Bose–Hubbard model on the triangular lattice at fixed chemical potential: moment bootstrap

Each site of the infinite triangular lattice holds any number of bosons, n = b†b. A site has 6 neighbours.
H = −Σ_⟨ij⟩ (b_i†b_j + h.c.) + 15 Σ n_i(n_i − 1) − 41 Σ n_i.
Bound e, the lowest energy per site over all particle numbers.

Bounds and proved ranges are rounded outwards (lower ends down, upper ends up). Gaps come from the rounded bounds.

For a first lower bound, dropping (b_i − b_j)†(b_i − b_j) ≥ 0 from every bond leaves 15n(n − 1) − 47n on each site. For n = 0, 1, 2, … this convex function starts 0, −47, −64, −51, −8, so e ≥ −64.

Trial states give the upper bounds −54.17 from a mean-field product with ⟨n⟩ = 1.98 and |⟨b⟩| = 1.05; −54.28 from a product of clusters of 4 sites.

The bootstrap works with the moments of a large periodic lattice's ground state, which stays a ground state when averaged over the space group, complex conjugation and the global phase. Let 1 be a neighbour of site 0, and average over the choices. Then
e = −41⟨n⟩ + 15⟨b†²b²⟩ − 6⟨b₀†b₁⟩.
Minimizing this under constraints that the ground state obeys gives a lower bound. For any operators O, the matrix ⟨O†O′⟩ is positive (positivity), and ⟨[H, O]⟩ = 0 (stationarity). As no O can lower the energy, the matrix G(O, O′) = ½⟨O†[H, O′] + O′†[H, O]⟩ is positive too (stability). For example,
G(b, b) = 41⟨n⟩ − 30⟨b†²b²⟩ + 6⟨b₀†b₁⟩
G(b†, b†) = −41 + 19⟨n⟩ + 30⟨b†²b²⟩ − 6⟨b₀†b₁⟩
G(n, n) = 6⟨b₀†b₁⟩
G(b², b²) = 52⟨b†²b²⟩ − 60⟨b†³b³⟩ + 12⟨b₀†²b₀b₁⟩
G(b†b², b†b²) = 11⟨b†²b²⟩ − 49⟨b†³b³⟩ − 30⟨b†⁴b⁴⟩ + 12⟨b₀†²b₀b₁⟩ + 6⟨b₀†³b₀²b₁⟩
G(b†², b†²) = −104 + 152⟨n⟩ + 308⟨b†²b²⟩ + 60⟨b†³b³⟩ − 24⟨b₀†b₁⟩ − 12⟨b₀†²b₀b₁⟩
G(b, b†b²) = 11⟨b†²b²⟩ − 30⟨b†³b³⟩ + 6⟨b₀†²b₀b₁⟩

The first rung is positivity for the operators 1, b₀², b₀³, and b, b† and n on site 0 and its 6 neighbours. Later rungs add stationarity and stability, which grow with the moments in use, and these groups of operators with their adjoints (not counting any that the first rung has):
hops (12 operators): b_i†b_j, n_j on bonds at site 0
far (24 operators): b within two steps
cubics (62 operators): b_i, n_i b_i, n_i b_j, b_i†b_j² on the hops' bonds
pairs (25 operators): b_i², b_i b_j there
quartics (37 operators): b_i†²b_i², b_i†²b_i b_j, n_i n_j there
integers: ⟨O†(n₀ − m)(n₀ − m − 1)O′⟩ is positive, for m = 0…3 and O of degree 2 or less
Each dual certificate is checked in interval arithmetic. Its residual is controlled by a priori bounds ⟨b†ᵏbᵏ⟩ ≤ 2.6, 4.1, 4.6, 3.2, … for k = 1, 2, …, which follow from G(bᵏ, bᵏ) ≥ 0.

Each row keeps the earlier constraints. Where there was a choice, the first column shows the gap that each candidate would leave, and the best was taken. Gaps to −54.28 are relative to the size of the best trial state's hopping energy, which is 6.69.
gap if added | added | moments | largest matrix | e ≥ | gap | seconds (other candidates excluded)
– | first rung | 9 | 8 | −64.07 | 146% | 0.03
– | stationarity and stability | 14 | 8 | −64.07 | 146% | 0.03
hops 29%, far 146%, cubics 56%, pairs 146%, quartics 67%, integers 145% | hops | 61 | 20 | −56.23 | 29% | 0.08
far 29%, cubics 25%, pairs 26%, quartics 18%, integers 29% | quartics | 168 | 57 | −55.51 | 18% | 0.2
far 18%, cubics 17%, pairs 18%, integers 18% | cubics | 406 | 57 | −55.40 | 17% | 1
far 14%, pairs 17%, integers 17% | far | 527 | 57 | −55.25 | 14% | 2
pairs 14%, integers 14% | integers | 527 | 57 | −55.24 | 14% | 3
– | pairs | 527 | 57 | −55.24 | 14% | 3
The last rung has 51 stationarity equations. Its gap is 30% without stability, 25%* without quartics, 19% without hops, 18% without cubics, 17% without far, 15% without stationarity and still 14% without integers or without pairs. An asterisk means that the solver stalled short of the optimum, and the entry is the best that was certified with those constraints or some of them.

Some optimal moments of the first and last rungs follow. They are uncertified, and quantities at an optimum use their unrounded values. Extremizing a moment on the last rung, with the energy held below the best trial state's, proves a range for it. A dash marks a first-rung moment that isn't in e.
moment | first rung | last rung | proved range
⟨n⟩ | 2.07 | 1.97 | 1.82 to 2.12
⟨b†²b²⟩ | 2.20 | 2.18 | 1.78 to 2.61
⟨b₀†b₁⟩ | 2.07 | 1.17 | 0.69 to 1.42
⟨n₀n₁⟩ | – | 3.85 | 3.27 to 4.43
⟨b†³b³⟩ | – | 0.73 | 0.27 to 1.29
At the last optimum, G(b, b†b²)² ≤ G(b, b) G(b†b², b†b²) reads 12.9² ≤ 22.6 × 12.5. The bounds leave open whether the density is exactly 2. In all, −55.24 ≤ e ≤ −54.28. Fitted to the last rung's moments, the operator A ≈ b₀ − 2n₀b₀ + 0.16 Σ_j b_j − 0.044n₀ Σ_j b_j + 0.17 Σ_j n_j b_j has ⟨A†A⟩ = 0.10 before rounding, against 2.0 for its first term alone, so its square is a nearly tight constraint.

With stationarity, stability, hops, quartics and cubics added, at other chemical potentials:
coefficient of Σ n | e ≥ | trial state's e | ⟨n⟩
−26 | −29.20 | −28.42 | 1.21 to 1.67
−67/2 | −41.51 | −40.30 | 1.50 to 1.95
−97/2 | −71.11 | −69.94 | 2.00 to 2.43
−56 | −88.74 | −87.42 | 2.26 to 2.69